Bounds on ground-state correlations in the Hubbard model on a chain with hexagons and five sites per cell at n = 1

Spin-½ electrons move on an infinite one-dimensional lattice with sites A, B, C, D and E in each cell. Each cell's bonds, with the far end's cell offset in brackets, are of four types:
  α: A–D, C–E
  β: B–E, A–B(1)
  γ: C–D
  δ: B–B(1)
Coordination numbers are 2 for A, C, D and E, and 4 for B.

  H = −Σ_bonds t T_ij + Σ_sites (U/2) q_i²,

with T_ij = Σ_σ (c†_iσ c_jσ + h.c.) and q_i = n_i − 1. Here t = 1 and U = 12. There is n = 1 electron per site, and e is the ground-state energy per site. What can be proved about ⟨q(B0)²⟩ and ⟨S(B0)·S(E0)⟩, with S_i the spin at i, and about other local means, in any ground state averaged over the translations and point symmetries of H? Sites are named by position, so B1 is site B of cell 1.

Bounds and proved ranges are rounded outwards (lower ends down, upper ends up). Percentages and ratios come from the printed numbers.

Averaging also over spin rotations and the particle–hole symmetry changes none of the means bounded here. The state's expectation values (moments) have the given density, and obey four more kinds of constraint. Minimizing and maximizing a mean over all symmetric moments that do so is a semidefinite program, whose dual certifies the range.

Positivity: ⟨O†O⟩ ≥ 0 for every O on one bond, and for all linear combinations of the following. Operators are taken from windows: those of radius 0 to 3, counted in bonds, around the sites C0 D0 hold 2, 4, 6 and 10 sites. The largest supplies c_i; b_i. That of radius 2 supplies S_i; {n_i, n_i²}; c_i c_i; c†_i c_j; c_i c_j; q_i c_j; S_i c_j; c†_i c_j c_j; S_i S_j; S_i c_l; q_i c_l. Here a pair i, j is a bond; l is two bonds from i; b_iσ = (2n_i,−σ − 1)c_iσ. Adjoints and all spin components are included. Positivity is also imposed for all O on the sites A0 B1 E1, A0 C0 D0, A0 D0 B1, A0 B0 B1, A0 B1 B2 and B0 B1 B2. These involve 732 moments and give e ≥ −0.2957.

Energy: a ground state lies below every trial state. Uncorrelated sites, filled at random so as to minimize just the on-site terms, have energy 0. A Hartree–Fock state in a doubled cell (local spins up to 0.49, hardly any net spin) gives e ≤ −0.1977. Matrix-product states of bond dimension 16, 40 and 100 give e ≤ −0.2498, −0.2538 and −0.2544. So the moments' energy is held below −0.2544.

Stationarity: ⟨[H, O]⟩ = 0 for every number-conserving O. A search among O of low degree gave 28 independent equations with no new moments, raising the bound to −0.2944. Of six simple examples, the two most violated without stationarity follow. We write P_ij = c†_i↑ c†_i↓ c_j↓ c_j↑ + h.c., X_ij = Σ_σ (c†_iσ c_jσ + h.c.)(n_i,−σ − ½), Y_ij = Σ_σ (c†_iσ c_jσ + h.c.)(n_i,−σ − n_j,−σ)², S_ij = ½ c†_i σ c_j + h.c. (σ being the Pauli matrices) and R_kij = c†_k↑ c†_k↓ (c_i↓ c_j↑ + c_j↓ c_i↑) + h.c.
O = Σ_σ (n_i,−σ − ½) c†_iσ c_jσ − h.c., with i = B2, j = B1, gives after merging equivalent terms
  −1 + 2⟨q(B1)²⟩ + ⟨X(B1,A1)⟩ − ⟨q(B1) q(B2)⟩ + 4⟨S(B1)·S(B2)⟩ + 2⟨P(B1,B2)⟩ + 6⟨Y(B1,B2)⟩ + ⟨X(B1,E2)⟩ + ⟨X(B0,B2)⟩ − 0.5⟨q(B2) T(A1,B1)⟩ + 2⟨S(B2)·S(A1,B1)⟩ + ⟨R(B2,A1,B1)⟩ − 0.5⟨q(B2) T(B1,E2)⟩ + 2⟨S(B2)·S(B1,E2)⟩ + ⟨R(B2,B1,E2)⟩ − 0.5⟨q(B2) T(B1,B3)⟩ + 2⟨S(B2)·S(B1,B3)⟩ + ⟨R(B2,B1,B3)⟩ = 0.
Without stationarity, the moments found at the lowest and highest ⟨q(B0)²⟩ make it −2.02 and 2.20.
O = Σ_σ (n_i,−σ − ½) c†_iσ c_jσ − h.c., with i = B1, j = E1, gives after merging equivalent terms
  −1 + 2⟨q(B1)²⟩ + ⟨X(B1,C1)⟩ − ⟨q(B1) q(E1)⟩ + 4⟨S(B1)·S(E1)⟩ + 2⟨P(B1,E1)⟩ + 6⟨Y(B1,E1)⟩ − 0.5⟨q(B1) T(E1,B2)⟩ + 2⟨S(B1)·S(E1,B2)⟩ + ⟨R(B1,E1,B2)⟩ − 0.5⟨q(B1) T(A0,E1)⟩ + 2⟨S(B1)·S(A0,E1)⟩ + ⟨R(B1,A0,E1)⟩ − 0.5⟨q(B1) T(B0,E1)⟩ + 2⟨S(B1)·S(B0,E1)⟩ + ⟨R(B1,B0,E1)⟩ = 0.
Without stationarity, the moments found at the lowest and highest ⟨q(B0)²⟩ make it −1.24 and 0.87.

Stability: the state is a ground state of H − μN for some chemical potential μ, so ⟨O†[H − μN, O]⟩ ≥ 0. This is imposed for linear combinations of one-site operators from the window of radius 2. Particle–hole symmetry allows μ = 0, so they may add or remove particles. For Hermitian O it is the sum rule ⟨[O, [H, O]]⟩ ≥ 0:
  O = q(B0) gives 2⟨T(B0,E0)⟩ + 2⟨T(B0,B1)⟩ ≥ 0.

The table has the proved ranges as constraints are added, and then as some are weakened again.
constraints | ⟨q(B0)²⟩ | ⟨S(B0)·S(E0)⟩ | seconds
single bonds and energy | 0.000 to 0.611 | −0.749 to 0.248 | <0.1
positivity and energy | 0.015 to 0.168 | −0.488 to 0.021 | 2
+ stationarity | 0.029 to 0.128 | −0.478 to −0.001 | 2
+ stability | 0.029 to 0.128 | −0.478 to −0.001 | 2
all four, with the mean-field ceiling −0.1977 | 0.009 to 0.177 | −0.482 to 0.226 | 2
no energy ceiling | 0.000 to 0.187 | −0.482 to 0.250 | 2
no energy ceiling and no stability | 0.000 to 1.000 | −0.483 to 0.250 | 1
For ⟨q(B0)²⟩, stationarity narrows the range by 35%. With no ceiling it is 1.9 times as wide, and there stability cuts 81% of the range. For ⟨S(B0)·S(E0)⟩, stationarity narrows the range by 6.3%. With no ceiling it is 1.5 times as wide.

With all constraints, the proved ranges are these, beside uncertified values.
mean | bonds apart | proved range | best trial state | mean field
⟨q(B0)²⟩ | 0 | 0.029 to 0.128 | 0.058 | 0.053
⟨q(C0)²⟩ | 0 | 0.022 to 0.060 | 0.037 | 0.027
⟨q(A0)²⟩ | 0 | 0.024 to 0.059 | 0.036 | 0.027
⟨T(A0,D0)⟩ | 1 | 0.199 to 0.639 | 0.491 | 0.329
⟨T(C0,D0)⟩ | 1 | 0.057 to 0.642 | 0.407 | 0.329
⟨T(B0,E0)⟩ | 1 | 0.174 to 0.540 | 0.378 | 0.324
⟨T(B0,B1)⟩ | 1 | 0.073 to 0.695 | 0.341 | 0.320
⟨S(B0)·S(E0)⟩ | 1 | −0.478 to −0.001 | −0.319 | −0.240
⟨S(A0)·S(D0)⟩ | 1 | −0.714 to −0.038 | −0.499 | −0.247
⟨S(B0)·S(B1)⟩ | 1 | −0.479 to 0.162 | −0.258 | −0.233
⟨S(C0)·S(D0)⟩ | 1 | −0.715 to 0.175 | −0.372 | −0.247
⟨q(B0) q(B1)⟩ | 1 | −0.066 to 0.031 | −0.013 | −0.013
⟨q(C0) q(D0)⟩ | 1 | −0.031 to 0.001 | −0.016 | −0.014
⟨q(A0) q(D0)⟩ | 1 | −0.031 to −0.006 | −0.020 | −0.014
⟨q(B0) q(E0)⟩ | 1 | −0.034 to 0.000 | −0.015 | −0.013
⟨P(B0,E0)⟩ | 1 | 0.001 to 0.032 | 0.015 | 0.013

The sign of the spin correlation is antiferromagnetic for ⟨S(B0)·S(E0)⟩ and ⟨S(A0)·S(D0)⟩, and left open for ⟨S(B0)·S(B1)⟩ and ⟨S(C0)·S(D0)⟩. The ranges exclude none of the mean-field values. The energy itself is known to 16% of the 0.2544 gained over the uncorrelated sites: −0.2944 ≤ e ≤ −0.2544.